Two atoms in a one-dimensional trap with a point barrier

Atoms A and B of masses 1 and 4 move on a continuous line, each in a harmonic trap with ħ = ω = 1, at whose centre sits a fixed point barrier C. Pairs repel by gδ(x − x′), with g(AB) = 5, g(AC) = 2 and g(BC) = 2. E is the lowest level of even parity.

Bounds are rounded outwards (lower ones down, upper ones up). Gaps come from the printed numbers.

In mass-scaled coordinates this is a plane oscillator, where a pair of reduced mass μ makes a δ line of strength γ = g√μ: 5√(4/5) = 4.4721 for AB, 2√1 = 2.0000 for AC and 2√4 = 4.0000 for BC. Each ordering fills a wedge of angle φ, with cos²φ = (4/5) × 1/1² = 4/5 (26.565°) for BAC, cos²φ = (4/5) × 4/4² = 1/5 (63.435°) for ABC and φ = 90° for ACB. Free levels are 1, 3, 3, 3, 5, 5, 5, 5, …, and hard cores on all three pairs give 1 + 180°/90.000° in ACB, so 1 ≤ E ≤ 3.

In the free state with (0, 0) quanta along and across AB, √π V = 4.4721 + 2.0000 + 4.0000 ≈ 10.472, so first order estimates 1 + 10.472/√π = 6.908, beyond even the hard-core value.

Weinstein weakens each line by letting it act on only n Hermite modes. With G their free resolvent, each negative eigenvalue of 1/γ + G(ε) is a level lifted above ε. Take ε = 2.29 and the mode exp(−x²/2), which leaves 1.79 for the motion across. On one line G = Γ(−0.645)/2Γ(−0.145) = 0.2546. Between lines √π G = Σⱼ C(2j, j) 4⁻ʲ cos²ʲφ/(2j + 1 − ε):
AB and AC: −1/1.29 + (2/5)/0.71 + (6/25)/2.71 + (4/25)/4.71 + (14/125)/6.71 + …, so the whole series gives G = −0.0266
AB and BC: −1/1.29 + (1/10)/0.71 + (3/200)/2.71 + (1/400)/4.71 + (7/16000)/6.71 + …, so G = −0.3544
AC and BC: −1/1.29, so G = −0.4374.
On AB, AC and BC, 1/γ + G = [[0.2236 + 0.2546, −0.0266, −0.3544], [−0.0266, 0.5000 + 0.2546, −0.4374], [−0.3544, −0.4374, 0.2500 + 0.2546]], with eigenvalues −0.018, 0.607 and 1.15. Of one free level under 2.29, none can stay, so E ≥ 2.29. At 2.34, [[0.527, 0.015, −0.332], [0.015, 0.803, −0.421], [−0.332, −0.421, 0.553]] lifts zero of one, too few.

Rayleigh–Ritz with polynomials in each wedge's polar coordinates gives upper bounds. Gaps are relative to the shift from 1, about 1.64.
n | trial functions | lower | upper | gap | time
1 | 7 | 2.29 | 2.79 | 30% | 70 ms
2 | 19 | 2.612 | 2.647 | 2.1% | 80 ms
4 | 61 | 2.6372 | 2.6422 | 0.30% | 0.10 s
8 | 127 | 2.6409 | 2.6421 | 0.073% | 0.18 s
16 | 271 | 2.64176 | 2.64210 | 0.021% | 0.41 s
32 | 433 | 2.64199 | 2.64210 | 0.0067% | 1.8 s
So 2.64199 ≤ E ≤ 2.64210. Eight modes give 2.335 without AB (whose trial ⟨V⟩ is 0.043), 2.320 without AC (whose trial ⟨V⟩ is 0.132) and 1.967 without BC (whose trial ⟨V⟩ is 0.148).

The same methods enclose the other low levels of this symmetry.
level | free | bounds (lower at n = 8) | all cores hard
second | 3 | [3.49837, 3.49849] | 1 + 180°/63.435° ≈ 3.838 in ABC
third | 3 | [4.47293, 4.47336] | 3 + 180°/90.000° ≈ 5.000 in ACB
fourth | 3 | [4.5641, 4.5677] | 1 + 360°/90.000° ≈ 5.000 in ACB
fifth | 5 | [5.44937, 5.44972] | 3 + 180°/63.435° ≈ 5.838 in ABC
sixth | 5 | [5.917660, 5.917681] | 1 + 360°/63.435° ≈ 6.675 in ABC

Scaling all couplings:
g(AB), g(AC), g(BC) | lower at n = 16 | upper
0.5, 0.2, 0.2 | 1.491088 | 1.491129
2.5, 1, 1 | 2.34901 | 2.34938
10, 4, 4 | 2.81023 | 2.81050
50, 20, 20 | 2.95879 | 2.95896